Four estimates tested against bounds for the four-state quantum Potts model on two triangles that share a side

The bonds ⟨ij⟩ are 1–2, 1–3, 2–3, 2–4, 3–4. Each site has one of four colours. A bond with equal colours has energy J, and each change of one site's colour has amplitude −h. On which side of the lowest eigenvalue E₀ do the usual estimates from three moments of a state φ fall?
  (a) J = 3; h = 1; φ is spread over all configurations
  (b) J = 3 on 2–3 and −3 elsewhere; h = 1; φ is built from a configuration of lowest energy

Bounds are rounded outwards (lower ones down, upper ones up), while estimates and Ritz values are rounded to the nearest. Percentages come from the rounded numbers as printed.

(a) No off-diagonal element is positive, so by Perron–Frobenius some ground state is nonnegative and has every symmetry. Up to the site permutations (1 4) and (2 3), and renaming the colours, the amplitudes (with their weights) are ψ₁ on AAAA (4), ψ₂ on AAAB (24), ψ₃ on AABA (24), ψ₄ on AABB (24), ψ₅ on AABC (96), ψ₆ on ABBA (12), ψ₇ on ABBC (24), ψ₈ on ABCA (24), ψ₉ on ABCD (24). The weight w counts the configurations that share an amplitude. H is symmetric for the squared norm Σ wψ², and ⟨H⟩ = Σ wψ(Hψ)/Σ wψ². On the amplitudes, H acts as
  (Hψ)₁ = 15ψ₁ − 6ψ₂ − 6ψ₃
  (Hψ)₂ = −ψ₁ + 7ψ₂ − 2ψ₄ − 4ψ₅ − ψ₆ − 2ψ₇
  (Hψ)₃ = −ψ₁ + 4ψ₃ − 2ψ₄ − 4ψ₅ − ψ₆ − 2ψ₈
  (Hψ)₄ = −2ψ₂ − 2ψ₃ + 6ψ₄ − 8ψ₅
  (Hψ)₅ = −ψ₂ − ψ₃ − 2ψ₄ − ψ₅ − ψ₇ − ψ₈ − 2ψ₉
  (Hψ)₆ = −2ψ₂ − 2ψ₃ + 3ψ₆ − 4ψ₇ − 4ψ₈
  (Hψ)₇ = −2ψ₂ − 4ψ₅ − 2ψ₆ + ψ₇ − 2ψ₉
  (Hψ)₈ = −2ψ₃ − 4ψ₅ − 2ψ₆ − 2ψ₈ − 2ψ₉
  (Hψ)₉ = −8ψ₅ − 2ψ₇ − 2ψ₈

φ = (1, 1, 1, 1, 1, 1, 1, 1, 1) has Hφ = (3, −3, −6, −6, −9, −9, −9, −12, −12) and H²φ = (99, 51, 54, 54, 75, 75, 75, 114, 114). Its means of H, H² and H³ are −2112/256, 19584/256, −172800/256, so its energy is η = −33/4, with variance σ² = 135/16 and third central moment κ = 3051/32. In the span of φ and Hφ, the Ritz values are η + y ± √(y² + σ²) with y = κ/(2σ²), here −13/5 ± √(12769/400 + 135/16) ≈ −8.953, 3.753, and φ's squared overlap with the lower state is p = [1 + y/√(y² + σ²)]/2 ≈ 0.945.

For any positive ψ, the lowest level is a weighted average of the entry-by-entry ratios Hψ/ψ, as the overlap of ψ with that nonnegative ground state shows. So the least ratio is a lower bound (Barta), while ⟨H⟩ is an upper bound. ψ = (13, 22, 30, 29, 40, 42, 40, 59, 57) gives Hψ = (−117, −199, −271, −250, −363, −374, −362, −536, −518), with ratios of about −9, −9.05, −9.03, −8.62, −9.075, −8.90, −9.05, −9.08, −9.09. The least gives E₀ ≥ −518/57 ≥ −9.0878, and ⟨H⟩ = (−6084 − 105072 − 195120 − 174000 − 1393920 − 188496 − 347520 − 758976 − 708624)/(676 + 11616 + 21600 + 20184 + 153600 + 21168 + 38400 + 83544 + 77976) ≤ −9.0441.

Hence −9.0878 ≤ E₀ ≤ −9.0441, a gap of 0.48% of the trial energy's depth below the best unsymmetrized configuration (at 0). Numerically (uncertified) E₀ ≈ −9.0449, so the lower bound has 98% of the slack.

Set against that enclosure, the estimates from φ (with the Ritz values and p unrounded) are
  Weinstein, η − σ: −11.155, below E₀
  Temple, η − σ²/(β − η) with the upper Ritz value for β: −8.953, above E₀
  Davidson, which multiplies the lower Ritz value's gain on η by 2 − p: −8.992, above E₀
  connected moments, η − σ⁴/κ: −8.997, above E₀
Temple's formula has returned the lower Ritz value, an upper bound: it needs a β that is at most the second level.

(b) Now
  (Hψ)₁ = −9ψ₁ − 6ψ₂ − 6ψ₃
  (Hψ)₂ = −ψ₁ − 5ψ₂ − 2ψ₄ − 4ψ₅ − ψ₆ − 2ψ₇
  (Hψ)₃ = −ψ₁ − 8ψ₃ − 2ψ₄ − 4ψ₅ − ψ₆ − 2ψ₈
  (Hψ)₄ = −2ψ₂ − 2ψ₃ − 6ψ₄ − 8ψ₅
  (Hψ)₅ = −ψ₂ − ψ₃ − 2ψ₄ − 7ψ₅ − ψ₇ − ψ₈ − 2ψ₉
  (Hψ)₆ = −2ψ₂ − 2ψ₃ + 3ψ₆ − 4ψ₇ − 4ψ₈
  (Hψ)₇ = −2ψ₂ − 4ψ₅ − 2ψ₆ + ψ₇ − 2ψ₉
  (Hψ)₈ = −2ψ₃ − 4ψ₅ − 2ψ₆ − 2ψ₈ − 2ψ₉
  (Hψ)₉ = −8ψ₅ − 2ψ₇ − 2ψ₈

φ = (1, 0, 0, 0, 0, 0, 0, 0, 0) has Hφ = (−9, −1, −1, 0, 0, 0, 0, 0, 0) and H²φ = (93, 14, 17, 4, 2, 4, 2, 2, 0). Its means of H, H² and H³ are −36/4, 372/4, −4092/4, so η = −9, with σ² = 12 and κ = 30. The Ritz values are −31/4 ± √(25/16 + 12) ≈ −11.433, −4.067, and p ≈ 0.670.

ψ = (52, 22, 32, 29, 20, 12, 11, 15, 14) gives Hψ = (−792, −334, −488, −442, −306, −176, −165, −226, −212), with ratios of about −15.23, −15.18, −15.25, −15.24, −15.3, −14.67, −15, −15.07, −15.14. The least gives E₀ ≥ −153/10 = −15.3, and ⟨H⟩ = (−164736 − 176352 − 374784 − 307632 − 587520 − 25344 − 43560 − 81360 − 71232)/(10816 + 11616 + 24576 + 20184 + 38400 + 1728 + 2904 + 5400 + 4704) ≤ −15.2293.

Hence −15.3 ≤ E₀ ≤ −15.2293, a gap of 1.1% of the trial energy's depth below the best unsymmetrized configuration (at −9). Numerically E₀ ≈ −15.2301, so the lower bound has 99% of the slack.

Set against that enclosure, the estimates from φ (with the Ritz values and p unrounded) are
  Weinstein: −12.464, above E₀
  Temple: −11.433, above E₀
  Davidson: −12.236, above E₀
  connected moments: −13.800, above E₀
Weinstein's interval η ± σ always holds some level, but here not the lowest.